The lowest energy per electron in the attractive Hubbard model on the rectangular lattice

Spin-½ electrons move on an infinite two-dimensional lattice. The bond vectors, in the lattice basis, are of two types:
  α (chains): (1,0), with t = 1
  β (between chains): (0,1), with t = 0.3
Each site has four bonds.

  H = −Σ_bonds t T_ij + Σ_sites U d_i,

with T_ij = Σ_σ (c†_iσ c_jσ + h.c.), n_i = n_i↑ + n_i↓ and d_i = n_i↑ n_i↓. Here U = −6. What is the least x = x_c for which H + xN ≥ 0 at every electron number N? Then −x_c is the infimum of the energy per electron.

Bounds are rounded outwards (lower ones down, upper ones up), and Lanczos's values of Δ up; a tiny safety margin can shift even round values. Percentages come from the printed bounds.

A lower bound on x_c. A pair of energy Δ shows that x_c ≥ −Δ/2. The one-electron band is ε = −2 cos k₁ − 0.6 cos k₂. Apply c†_i↑ c†_i↓, summed over the cells R with phase exp(ik·R) at k = (0, 0), to the empty lattice. Lanczos's recursion from this state has the diagonal elements −6, 0, 0, 0, 0 and squared couplings 8.72, 17281/2725, ≈7.8280, ≈6.7860. Numbers marked ≈ are rounded from exact fractions, which the later steps use. Two vectors give Δ = −3 − √(9 + 8.72) ≤ −7.2095, and further ones −7.3452, −7.3700 and −7.3743.
A larger basis has every configuration, up to translation, that H reaches in a few steps from a pair within one site. With 145 of them, the lowest Δ is about −7.375 at k = (0, 0), −7.294 at (0, π/2), −7.211 at (0, π), −6.358 at (2π/3, 2π/3), −6.119 at (π, 0), −6.060 at (π, π/2) and −6.000 at (π, π). At k = (0, 0) the proved bounds are:
steps | configurations | x_c is at least
1 | 5 | 3.6047
2 | 13 | 3.6748
3 | 25 | 3.6855
4 | 41 | 3.6872
6 | 85 | 3.6875
Going on to 313 configurations adds nothing at this precision.
One electron at k = (0, 0) has energy at most −2.6000, so x_c ≥ 2.6, which is no better.

An upper bound. Spread the terms of one cell of H + xN over equivalent places in a cluster operator h, or in several (I, II, …). The whole is then a positive sum of symmetric copies of these, so if the empty state is lowest in each, it is an exact ground state. The table has the least x for which this was proved, with each type of term's total shared equally and with the shares optimized. In equal sharing, each of several clusters counts once for every symmetric copy that it has per cell. Sites are named by position, so 10 is the site at (1,0).
row | sites | bonds | equal weights | optimized | excess over 3.6875 | seconds
(a) | 00 10; 00 01 | 1α; 1β | 5.773 | 4.502 | 22% | <0.1
(b) | 00 01 10 | 1α 1β | 4.916 | 4.209 | 14% | <0.1
(c) | 00 01 10 11 | 2α 2β | 4.157 | 4.157 | 13% | <0.1
(d) | 01 10 11 21 | 2α 1β | 4.634 | 4.002 | 8.5% | <0.1
(e) | 00 01 10 11 20 | 3α 2β | 4.225 | 3.949 | 7.1% | 0.2
(f) | 01 10 11 12 21 | 2α 2β | 5.192 | 3.926 | 6.5% | 0.1
(g) | 00 01 10 11 20 21 | 4α 3β | 4.091 | 3.899 | 5.7% | 0.2
(h) | 01 02 10 11 12 21 | 3α 3β | 4.590 | 3.901 | 5.8% | 0.5
(i) | 00 01 10 11 20 21 30 | 5α 3β | 4.099 | 3.843 | 4.2% | 1
(j) | 00 01 02 10 11 12 21 | 4α 4β | 4.304 | 3.884 | 5.3% | 0.8
(k) | 00 01 10 11 20 21 30 31 | 6α 4β | 4.031 | 3.810 | 3.3% | 3
(l) | 01 10 11 12 20 21 22 31 | 5α 4β | 4.322 | 3.808 | 3.3% | 3

Row (a), with sites numbered from 1 as listed, has bonds α 12 in I and β 12 in II. At x = 4.51, take
  h on I = −T_12 − 4.615(d_1 + d_2)/2 + 3.467(n_1 + n_2)/2.
  h on II = −0.3 T_12 − 1.385(d_1 + d_2)/2 + 1.043(n_1 + n_2)/2.
With 1, 2, … electrons the lowest levels are all positive: about 0.73, 0.004, 1.89, 2.32 on I; 0.22, 0.004, 0.57, 0.70 on II. So x_c ≤ 4.51. The table's 4.502 has a separate certificate, not shown, with less rounded coefficients.

Row (b) has bonds α 13, β 12. At x = 4.21, take
  h = −T_13 − 0.3 T_12 − 4.32 d_1 + 0.112 d_2 − 1.792 d_3 + 2.765 n_1 + 0.044 n_2 + 1.401 n_3.
The levels are all positive: about 0.0001, 0.0009, 0.10, 0.26, 2.09, 2.42. So x_c ≤ 4.21. The table's 4.209 has a separate certificate.

Row (e) has bonds α 13 24 35, β 12 34. At x = 3.95, take
  h = −0.535 T_13 − 0.031 T_24 − 0.434 T_35 − 0.073 T_12 − 0.227 T_34 − 1.17 d_1 + 0.04 d_2 − 3.98 d_3 − 0.385 d_4 − 0.505 d_5 + 0.817 n_1 + 0.014 n_2 + 2.43 n_3 + 0.267 n_4 + 0.422 n_5.
The levels are all positive: about 0.00006, 0.0005, 0.02, 0.07, 0.18, 0.23, 0.49, 0.56, 1.75, 1.90. So x_c ≤ 3.95. The table's 3.949 has a separate certificate.

Row (g) has bonds α 13 24 35 46, β 12 34 56. At x = 3.9, take
  h = −(T_13 + T_24 + T_35 + T_46)/4 − 0.042(T_12 + T_56)/2 − 0.258 T_34 − 1.314(d_1 + d_2 + d_5 + d_6)/4 − 4.686(d_3 + d_4)/2 + 1.056(n_1 + n_2 + n_5 + n_6)/4 + 2.844(n_3 + n_4)/2.
The levels are all positive: about 0.12, 0.0006, 0.15, 0.07, 0.25, 0.22, 0.40, 0.39, 0.91, 1.00, 1.68, 1.80. So x_c ≤ 3.9. The table's 3.899 has a separate certificate.

Row (l) is best, and equal weights reach only 4.031. Result: 3.6875 ≤ x_c ≤ 3.808. So no larger complex can lie more than 0.1205 per electron below the best of the trial states. The upper bound comes from row (l), by a separate certificate that is not shown.